Second-order bounds on the Ti–H midpoint density in TiH₄

TiH₄ is a regular tetrahedron with twofold axes x, y and z. It has Ti–H = 1.69 Å. Ĥ is the Coulomb Hamiltonian of 8 electrons (18 more are frozen) in 9 orbitals: 4a₁² 3t₂⁶ of Hartree–Fock (RHF) in def2-TZVP, and the lowest 5 of the 6 virtual combinations closest to the MINAO space. Its rounded integrals define a finite-basis problem, not the continuum one. Energies are in Eh, with totals counted from E(RHF) = −850.602 Eh. The Fock levels are 4a₁ −0.482 (67% on H), 3t₂ −0.454 (70% on H), 1e 0.087 (100% on Ti) and 4t₂ 0.119 (71% on Ti). Percentages are uncertified weights of orbitals on sets of like atoms and, below, of vectors in excitations i → a of the RHF determinant (only the largest are listed).

ψ is the lowest of 1368 ¹A states (in D₂), and A is the Ti–H midpoint density, the density of all electrons halfway between those nuclei, averaged over the 4 such bonds (in a₀⁻³). Operators are projected on these states. Enclose ⟨A⟩ in ψ with a width quadratic in the error of the trial states φ: configuration interaction truncated by excitation rank. A sharp floor under the second level may be used. Bounds are rounded outwards. Widths are taken from the printed bounds; other table entries, intermediate steps and diagnostics use unrounded values.

As exceptions, shares of the width and ratios quoted in the text come from the printed numbers. The bound s on the sine of φ's angle to ψ is rounded up.

The one-electron matrix of A has the rounded eigenvalues 0 (×5), 0.0037, 0.0257 (×3), and the frozen electrons add 0.0789. Filling the unrounded ones from either end with 4 pairs gives A₋ = 0.078 ≤ A ≤ A₊ = 0.241. The second ¹A level (87% 4a₁ → 1e), rounded down, is β = 0.155. A verified Cholesky factorization of Ĥ − β plus a rank-one term proves that only ψ lies below it (this step needs the whole matrix, and is not timed below). Let E and a be the means in φ, r = (Ĥ − E)φ, σ = ‖r‖ and f = (A − a)φ. By Temple and Eckart, the sine of φ's angle to ψ is at most s = σ/√(σ² + (β − E)²).

For x ⊥ φ, subtracting [Ĥ, |x⟩⟨φ| − |φ⟩⟨x|] from A leaves ⟨A⟩ unchanged since ψ is an eigenstate (the hypervirial theorem). In φ, the mean becomes a′ = a − 2⟨r, x⟩ and the spread ρ = ‖f − Kx‖, where K is Ĥ − E projected off φ. Splitting ψ along and across φ then puts ⟨A⟩ between a′ ∓ 2sρ + s²(A∓ − a′ ∓ 2σ‖x‖), and solving Kx ≈ f removes the term linear in s.

CISDTQ5 has E = −0.0540 and σ = 0.002767, so s = 0.002767/√(0.002767² + 0.2090²) ≈ 0.0133. It has a = 0.1573424, ‖f‖ = 0.02372 and ⟨r, f⟩ = 9.65×10⁻⁷. On f, K has mean 0.49210 and root mean square 0.52877, so the best multiple is x = (0.49210/0.52877²) f = 1.76 f, with ρ = 0.02372×√(1 − (0.49210/0.52877)²) ≈ 0.00868. With x minimizing ρ among m vectors f, Kf, …:
m | ms | ρ | ‖x‖ | a′ | 2sρ | lower | upper
0 | – | 0.0237 | 0 | 0.1573424 | 0.000628 | 0.1567 | 0.1580
1 | 9 | 0.00868 | 0.0417 | 0.1573390 | 0.000230 | 0.15709 | 0.15759
2 | 19 | 0.00281 | 0.0523 | 0.1573374 | 7.44×10⁻⁵ | 0.15724 | 0.15743
4 | 32 | 0.000682 | 0.0540 | 0.1573381 | 1.80×10⁻⁵ | 0.157306 | 0.157371
8 | 47 | 9.93×10⁻⁵ | 0.0541 | 0.1573381 | 2.63×10⁻⁶ | 0.157321 | 0.157356
16 | 73 | 1.48×10⁻⁶ | 0.0541 | 0.1573382 | 3.92×10⁻⁸ | 0.157324 | 0.157353

At m = 16 the bounds are 0.1573382 − 3.92×10⁻⁸ − 0.000175×(0.0793 + 0.00030) and 0.1573382 + 3.92×10⁻⁸ + 0.000175×(0.0837 + 0.00030). The two terms in ρ are then 0.27% of the width, against 97% at m = 0. The last x is 85% 3t₂ → 4t₂ and 10% 3t₂³ → 4t₂³, and its largest contribution to a′ − a is −4.2×10⁻⁶ (3t₂⁶ → 4t₂⁶).

Diagonalization gives 0.1573382, from which these errors are counted. Each row uses the first m within 15% of its best width (before clipping to A's range), and the last column divides its width by 0.00355, the distance from RHF's 0.15379 to the uncertified true 0.15734 (A₋ or A₊ marks a bound no better than that):
φ | dimension | σ | s | error of a | of the last a′ | width at m = 0 | m used | lower | upper | relative width
RHF | 1 | 0.212 | 0.807 | −0.0035 | 0.0031 | 0.16 | 4 | 0.08 | 0.24 | 45
CISD | 66 | 0.0830 | 0.376 | 0.0011 | −2.8×10⁻⁵ | 0.061 | 4 | 0.143 | 0.172 | 8.2
CISDT | 276 | 0.0438 | 0.207 | −0.00048 | 4.5×10⁻⁵ | 0.028 | 4 | 0.1532 | 0.1617 | 2.4
CISDTQ | 717 | 0.0256 | 0.122 | 4.2×10⁻⁵ | 3.2×10⁻⁶ | 0.015 | 8 | 0.1560 | 0.1587 | 0.76
CISDTQ5 | 1116 | 0.00277 | 0.0133 | 4.2×10⁻⁶ | <10⁻⁸ | 0.0013 | 16 | 0.157324 | 0.157353 | 0.0082
CISDTQ56 | 1322 | 0.000536 | 0.00257 | −1.5×10⁻⁸ | <10⁻⁸ | 0.00026 | 16 | 0.1573376 | 0.1573388 | 0.00034

From CISD to CISDTQ56, s falls 150-fold, the plain width 230-fold and the corrected one 24000-fold. The RHF value, 0.15379445, is first excluded by CISDTQ, and CISDTQ56 proves that correlation in this space raises ⟨A⟩ by 0.0035431 to 0.0035444 a₀⁻³. Of the uncertified shift, 0.00355, changes of occupation (chiefly 4a₁ −0.008, 3t₂ −0.133, 1e +0.004 and 4t₂ +0.136) supply 0.00045. The other 0.00310 is off-diagonal, A_pq times the density matrix, with its largest term from 3t₂–4t₂ (6×0.0127×0.0405 ≈ 0.0031).

Changing Ti–H from 1.69 Å, with new orbitals, CISDTQ56 gives:
Ti–H | RHF | range | s | m | ρ | a′ | lower | upper
1.50 Å | 0.2443 | [0.161, 0.388] | 0.0022 | 16 | 4.5×10⁻⁷ | 0.2493152 | 0.2493148 | 0.2493159
1.90 Å | 0.0984 | [0.034, 0.15] | 0.0035 | 16 | 2.4×10⁻⁶ | 0.1004989 | 0.1004981 | 0.1004996
2.00 Å | 0.0814 | [0.0231, 0.1214] | 0.0042 | 16 | 3.1×10⁻⁶ | 0.0829372 | 0.0829361 | 0.0829379

So ⟨A⟩ falls at each step from 1.50 Å to 2.00 Å.